Exactly solvable pieces for the spin-1/2 Heisenberg model on the maple-leaf lattice with the diameters of its hexagons, J = (1, 1, 1, 1)

Spins 1/2 sit on the infinite maple-leaf lattice with the diameters of its hexagons. Its 2D cell has six sites (A1 to A6), and A4(1,1) is A4 shifted by (1,1) cells. Each cell's 18 bonds form four symmetry classes:
class 1, J₁ = 1: A1–A3, A1–A6, A2–A4, A2–A5, A3–A6, A4–A5 (making triangles)
class 2, J₂ = 1: A1–A2, A3–A4(1,1), A5–A6(0,−1) (making dimers)
class 3, J₃ = 1: A1–A4(1,1), A1–A5, A2–A3(−1,−1), A2–A6, A3–A5(0,1), A4–A6(0,−1) (making hexagons)
class 4, J₄ = 1: A1–A2(1,0), A3–A4(1,2), A5–A6(1,0) (diameters, making dimers)
H = Σ J Sᵢ·Sⱼ counts each bond once, with ħ = 1. Bound the ground-state energy per site, e.

Decimal bounds are rounded outwards (lower ones down, upper ones up). Gaps and percentages come from the printed numbers.

Let cₖ be the mean of ⟨S·S⟩ over class k. The classes have 1, 1/2, 1 and 1/2 bonds per site, so e = c₁ + (1/2)c₂ + c₃ + (1/2)c₄. An operator inequality on a small piece, averaged over its symmetry copies, constrains c₁, c₂, c₃ and c₄ in any state. Minimizing e under such constraints gives a lower bound. A piece's sites are numbered as listed, and a sum of spins shares its letter with its quantum number.

Single bonds allow −3/4 ≤ c₁, c₂, c₃, c₄ ≤ 1/4, so e ≥ −9/4, with the optimum c = (−3/4, −3/4, −3/4, −3/4).

Stars.
(a) On the six-arm star {A1, A2, A3, A5, A6, A2(1,0), A4(1,1)}, K = S₂+…+S₇ and T = S₁+K give S₁·K = (1/2)T(T+1) − (1/2)K(K+1) − 3/8, with minimum −2 at (K, T) = (3, 5/2) (next −3/2 at (2, 3/2), then −1 at (1, 1/2)). Its bonds 1–3, 1–5 (class 1), 1–2 (class 2), 1–4, 1–7 (class 3) and 1–6 (class 4) give 2c₁ + c₂ + 2c₃ + c₄ ≥ −2, which the last optimum's −9/2 violates.
By (a), e = (1/2)(2c₁ + c₂ + 2c₃ + c₄) ≥ −1, now at c = (−1/4, −1/4, −1/2, −1/4).

Simplices.
(b) On the triangle {A1, A2, A5}, T = S₁+S₂+S₃ gives S₁·S₂ + S₁·S₃ + S₂·S₃ = (1/2)T(T+1) − 9/8, with minimum −3/4 at T = 1/2 (next 3/4 at 3/2). Its bonds 2–3 (class 1), 1–2 (class 2) and 1–3 (class 3) give c₁ + c₂ + c₃ ≥ −3/4, which the last optimum's −1 violates.
They gain nothing, as c = (−1/4, −1/4, −1/4, −3/4) has the same energy and satisfies the earlier ones and both inequalities kept for these pieces. The other is 3c₁ ≥ −3/4, from equal weights on the triangle {A1, A3, A6}.

Complete multipartite pieces.
(c) On the square {A1, A3, A6, A4(1,1)} (opposite corners first), K = S₁+S₂, L = S₃+S₄ and T = K+L give K·L = (1/2)T(T+1) − (1/2)L(L+1) − (1/2)K(K+1), with minimum −2 at (K, L, T) = (1, 1, 0) (next −1 at (1, 1, 1)). Its bonds 1–3, 2–3 (class 1), 2–4 (class 2) and 1–4 (class 3) give 2c₁ + c₂ + c₃ ≥ −2, which the last optimum's −1 satisfies.
They gain nothing, as c = (−1/4, −1/4, −1/4, −3/4) still satisfies all 5 inequalities kept for these pieces. The others aren't listed here.

Pieces with weighted inner bonds.
(d) On the 5-site piece {A1, A2(1,0), A4(1,1), A2, A5}, K = S₄+S₅, L = S₂+S₃+K and T = S₁+L give 2S₁·L + S₄·S₅ = T(T+1) − L(L+1) + (1/2)K(K+1) − 3/2, with minimum −11/4 at (K, L, T) = (0, 1, 1/2) and (1, 2, 3/2) (next −7/4 at (1, 1, 1/2)). Its bonds 4–5 (class 1), 1–4 (class 2), 1–3, 1–5 (class 3) and 1–2 (class 4), counted with their weights, give c₁ + 2c₂ + 4c₃ + 2c₄ ≥ −11/4, which the last optimum's −13/4 violates.
(e) On the 7-site piece {A1, A2(1,0), A4(1,1), A2, A5, A3, A6}, K = S₄+S₅, L = S₆+S₇, M = S₂+S₃+K+L and T = S₁+M give 2S₁·M + S₆·S₇ + S₄·S₅ = T(T+1) − M(M+1) + (1/2)L(L+1) + (1/2)K(K+1) − 9/4, with minimum −7/2 at (K, L, M, T) = (0, 0, 1, 1/2), (0, 1, 2, 3/2) and (1, 1, 3, 5/2) (next −5/2 at (0, 1, 1, 1/2) and (1, 1, 2, 3/2)), up to swapping like groups of sites. Its bonds 1–6, 1–7, 4–5, 6–7 (class 1), 1–4 (class 2), 1–3, 1–5 (class 3) and 1–2 (class 4), counted with their weights, give 6c₁ + 2c₂ + 4c₃ + 2c₄ ≥ −7/2, which the last optimum's −9/2 violates.
By (d) and (e), e = (1/10)(c₁ + 2c₂ + 4c₃ + 2c₄) + (3/20)(6c₁ + 2c₂ + 4c₃ + 2c₄) ≥ −11/40 − 21/40 = −4/5, now at c = (−3/20, −3/20, −1/4, −13/20).

Trial states give upper bounds.
Point the spins in a plane, with A1 at 0°, A2 at 75°, A3 at 120°, A4 at 315°, A5 at 195°, A6 at 240°, and turn them by 120° and 120° per cell along the two axes. Then c₁ = (1/4)cos 120°, c₂ = (1/4)cos 75°, c₃ = (1/4)cos 165° and c₄ = (1/4)cos 165°, so e ≤ −0.4548.
Put A5 and A6 down and A1, A2, A3 and A4 up, reversing with each step along the first axis. Then 4 of 6, 1 of 3, 6 of 6 and 3 of 3 bonds are antiparallel, so c = (−1/12, 1/12, −1/4, −1/4) and e ≤ −5/12 < −0.4166.
On each antiparallel bond, with i up and j down, now apply exp(−2iθ SˣᵢSʸⱼ), and write s = sin θ, u = cos θ. These gates commute, and a partner of spin S shortens a site's mean spin by u^(2S). Summing 2S over a site's partners gives m = 4 (A1, A2) and 5 (A3, A4, A5, A6). With g = uᵐ⁻¹, a gated bond's ⟨S·S⟩ is multiplied by gᵢgⱼ + s(gᵢ + gⱼ), and any other's by u^(2S) for each partner that its ends don't share:
  c₁ = (1/12)u⁵ − (1/12)u⁷ − (1/12)u⁸ − (1/12)su³ − (1/4)su⁴
  c₂ = (1/12)u⁴ + (1/12)u⁶ − (1/12)u⁸ − (1/6)su⁴
  c₃ = −(1/6)u⁷ − (1/12)u⁸ − (1/6)su³ − (1/3)su⁴
  c₄ = −(1/12)u⁶ − (1/6)u⁸ − (1/6)su³ − (1/3)su⁴
At s = 0.26, c ≈ (−0.13427, 0.03934, −0.30780, −0.30788) and e ≤ −0.5763.
Or isolate the complete bipartite graph of 3 + 3 sites {A1, A3(0,−1), A6(1,0), A5, A2(1,0), A4(1,1)}, repeated in every cell. Rotation-averaged ground states make all other bonds vanish. On {A1, A3(0,−1), A6(1,0), A5, A2(1,0), A4(1,1)}, K = S₁+S₂+S₃, L = S₄+S₅+S₆ and T = K+L give K·L = (1/2)T(T+1) − (1/2)L(L+1) − (1/2)K(K+1), with minimum −15/4 at (K, L, T) = (3/2, 3/2, 0). So e ≤ (−15/4)/6 = −5/8 = −0.625.

Each row keeps the pieces above it, except in the last column. Gaps run from the exact fractions above to the −5/8 of the product of pieces, relative to its magnitude.
pieces added | inequalities kept for these pieces (the strongest for each left side) | e ≥ | gap | e ≥ from these and single bonds
single bonds | 8 | −2.2500 | 260% | −2.2500
stars | 28 | −1.0000 | 60% | −1.0000
simplices | 2 | −1.0000 | 60% | −1.2500
complete multipartite pieces | 5 | −1.0000 | 60% | −1.5000
pieces with weighted inner bonds | 109 | −0.8000 | 28% | −0.8000
The last column also rests on:
  2c₃ + 2c₄ ≥ −2, from equal weights on the square {A1, A3(0,−1), A2(1,0), A4(1,1)} (opposite corners first)
  for simplices, e = (1/2)(−c₂) + (1/2)c₄ + (c₁ + c₂ + c₃) ≥ −1/8 − 3/8 − 3/4 = −5/4
  for complete multipartite pieces, e = (1/2)(2c₁ + c₂ + c₃) + (1/4)(2c₃ + 2c₄) ≥ −1 − 1/2 = −3/2
Of the inequalities kept in all rows together, 137 aren't printed above, as no bound in the table needs them.

So −0.8000 ≤ e ≤ −0.6250. With e ≤ −5/8, single bonds and the lettered inequalities force −0.500 ≤ c₁ ≤ 0.084.

Varying J₂ alone also uses:
  2c₃ + c₄ ≥ −5/4, from equal weights on the three-arm star {A1, A5, A2(1,0), A4(1,1)}
  2c₁ + 3c₂ + 2c₃ + 2c₄ ≥ −11/4, from weights 2 (1–2, 1–3, 1–4, 1–5) and 1 (4–5) on the 5-site piece {A1, A2, A2(1,0), A3, A4(1,1)}
  2c₁ + c₂ + 4c₃ + 2c₄ ≥ −11/4, from weights 2 (1–2, 1–3, 1–4, 1–5) and 1 (4–5) on the 5-site piece {A1, A5, A2(1,0), A3, A4(1,1)}
  5c₁ + 4c₃ + 2c₄ ≥ −13/4, from weights 2 (1–2, 1–3, 1–4, 1–5, 1–6) and 1 (5–6) on the 6-site piece {A1, A5, A2(1,0), A4(1,1), A3, A6}
  7c₁ + c₂ + 6c₃ + 3c₄ ≥ −19/4, from weights 3 (1–2, 1–3, 1–4, 1–5, 1–6) and 1 (4–5, 4–6) on the 6-site piece {A1, A5, A2(1,0), A3, A6, A4(1,1)}
  5c₁ + 3c₂ + 4c₃ + 2c₄ ≥ −7/2, from weights 2 (1–2, 1–3, 1–4, 1–5, 1–6, 1–7) and 1 (4–5, 6–7) on the 7-site piece {A1, A6, A2(1,0), A2, A5, A3, A4(1,1)}
The bound is then a broken line:
J₂ | optimal c | e ≥
0 to 3/8 | (−3/20, 1/20, −1/4, −3/4) | −31/40 + (1/40)J₂
3/8 to 3/4 | (−1/6, −1/12, −1/4, −2/3) | −3/4 − (1/24)J₂
3/4 to 11/8 | (−3/20, −3/20, −1/4, −13/20) | −29/40 − (3/40)J₂
11/8 to 2 | (−1/12, −5/12, −1/4, −5/12) | −13/24 − (5/24)J₂